Five strictly correlated electrons in a row of two Gaussian dots

On a continuous line, the density ρ is a sum of normalized peaks, with weights 2.1 for exp(−0.25x²) and 2.9 for exp(−(x − 3)²). Pairs at distance d repel with w = exp(−d/5)/d. V is the least mean repulsion of any plan, a joint distribution of the five positions with density ρ.

Bounds on the repulsion are rounded outwards (lower ones down, upper ones up), but the terms of a sum to the nearest. Gaps come from the printed numbers.

Let N(x) be the mean number to the left of x. For falling, convex w, Seidl's plan is optimal (Colombo, De Pascale and Di Marino): draw t uniformly from (0, 1), and put the electrons where N(x) = t, t + 1, t + 2, t + 3 and t + 4. It keeps the count in every interval as steady as whole numbers allow. Here the electrons' territories meet at x = −0.08, 1.77, 2.69 and 3.30.

To bound its energy, cut t into K equal slices. Since w is convex, a pair's mean repulsion in a slice is at least w at its mean distance (Jensen), and at most the chord of w there, drawn across all distances that the positions' ranges allow (w at the least, if they are unbounded). For K = 5, with the chords from unrounded positions:
t | ranges of the positions | mean positions | repulsion ≥ | ≤
0 to 0.2 | −∞ to −1.85, −0.08 to 0.25, 1.77 to 2.04, 2.69 to 2.81, 3.30 to 3.43 | −2.514, 0.085, 1.916, 2.753, 3.363 | 0.229 + 0.093 + 0.066 + 0.053 + 0.379 + 0.220 + 0.158 + 1.011 + 0.517 + 1.451 ≥ 4.17 | 4.61
0.2 to 0.4 | −1.85 to −1.24, 0.25 to 0.61, 2.04 to 2.25, 2.81 to 2.93, 3.43 to 3.59 | −1.52, 0.43, 2.15, 2.87, 3.51 | 0.347 + 0.131 + 0.095 + 0.073 + 0.412 + 0.252 + 0.175 + 1.203 + 0.560 + 1.375 ≥ 4.62 | 4.85
0.4 to 0.6 | −1.24 to −0.80, 0.61 to 0.99, 2.25 to 2.42, 2.93 to 3.05, 3.59 to 3.78 | −1.01, 0.80, 2.33, 2.99, 3.68 | 0.385 + 0.154 + 0.112 + 0.083 + 0.481 + 0.295 + 0.195 + 1.328 + 0.565 + 1.262 ≥ 4.86 | 5.10
0.6 to 0.8 | −0.80 to −0.43, 0.99 to 1.41, 2.42 to 2.56, 3.05 to 3.17, 3.78 to 4.06 | −0.611, 1.200, 2.489, 3.110, 3.906 | 0.384 + 0.174 + 0.128 + 0.090 + 0.599 + 0.357 + 0.215 + 1.422 + 0.532 + 1.071 ≥ 4.97 | 5.24
0.8 to 1 | −0.43 to −0.08, 1.41 to 1.77, 2.56 to 2.69, 3.17 to 3.30, 4.06 to ∞ | −0.255, 1.599, 2.626, 3.233, 4.370 | 0.372 + 0.195 + 0.143 + 0.086 + 0.793 + 0.441 + 0.207 + 1.459 + 0.405 + 0.701 ≥ 4.80 | 5.65

Averaging over the slices, with the last upper bound standing for V in gap/V:
K | V ≥ | V ≤ | gap/V | time
1 | 4.52 | no bound | – | 0.01 s
2 | 4.63 | 7.39 | 59% | 0.01 s
5 | 4.684 | 5.090 | 8.6% | 0.03 s
20 | 4.705 | 4.738 | 0.70% | 0.1 s
100 | 4.70685 | 4.70937 | 0.054% | 0.5 s
500 | 4.707021 | 4.707289 | 0.0057% | 3 s

The dual certificate is the Kantorovich potential u, whose slope at x is the leftward force from the other electrons when one is at x. With u(−∞) = 0, uncertified and from unrounded positions:
x | ρ | N(x) | the others | u′ | u
−3.5 | 0.028 | 0.014 | −0.1, 1.8, 2.7, 3.3 | 0.13 | 0.30
−3 | 0.062 | 0.036 | 0.0, 1.8, 2.7, 3.3 | 0.17 | 0.37
−2.5 | 0.12 | 0.081 | 0.1, 1.9, 2.7, 3.3 | 0.23 | 0.47
−2 | 0.22 | 0.165 | 0.2, 2.0, 2.8, 3.4 | 0.30 | 0.60
−1.5 | 0.34 | 0.303 | 0.4, 2.2, 2.9, 3.5 | 0.38 | 0.77
−1 | 0.46 | 0.503 | 0.8, 2.3, 3.0, 3.7 | 0.45 | 0.98
−0.5 | 0.56 | 0.760 | 1.3, 2.5, 3.1, 4.0 | 0.48 | 1.22
0 | 0.59 | 1.050 | −2.8, 1.8, 2.7, 3.3 | 0.36 | 1.45
0.5 | 0.56 | 1.341 | −1.4, 2.2, 2.9, 3.5 | 0.32 | 1.61
1 | 0.49 | 1.603 | −0.8, 2.4, 3.1, 3.8 | 0.52 | 1.81
1.5 | 0.51 | 1.846 | −0.3, 2.6, 3.2, 4.1 | 1.00 | 2.18
2 | 0.82 | 2.163 | −2.0, 0.2, 2.8, 3.4 | 1.73 | 2.85
2.5 | 1.4 | 2.714 | −0.6, 1.2, 3.1, 3.9 | 2.38 | 3.94
3 | 1.7 | 3.514 | −1.0, 0.8, 2.3, 3.7 | −0.50 | 4.50
3.5 | 1.3 | 4.291 | −1.5, 0.4, 2.1, 2.9 | −3.13 | 3.36
4 | 0.61 | 4.767 | −0.5, 1.3, 2.5, 3.2 | −1.98 | 2.07
4.5 | 0.18 | 4.949 | −0.2, 1.7, 2.7, 3.3 | −1.06 | 1.33

Moving the peaks, with their shapes fixed (K = 200):
centres | V ≥ | V ≤
0, 1.5 | 7.0583 | 7.0597
0, 2.25 | 5.7348 | 5.7360
0, 4.5 | 3.66453 | 3.66536
0, 6 | 3.29860 | 3.29943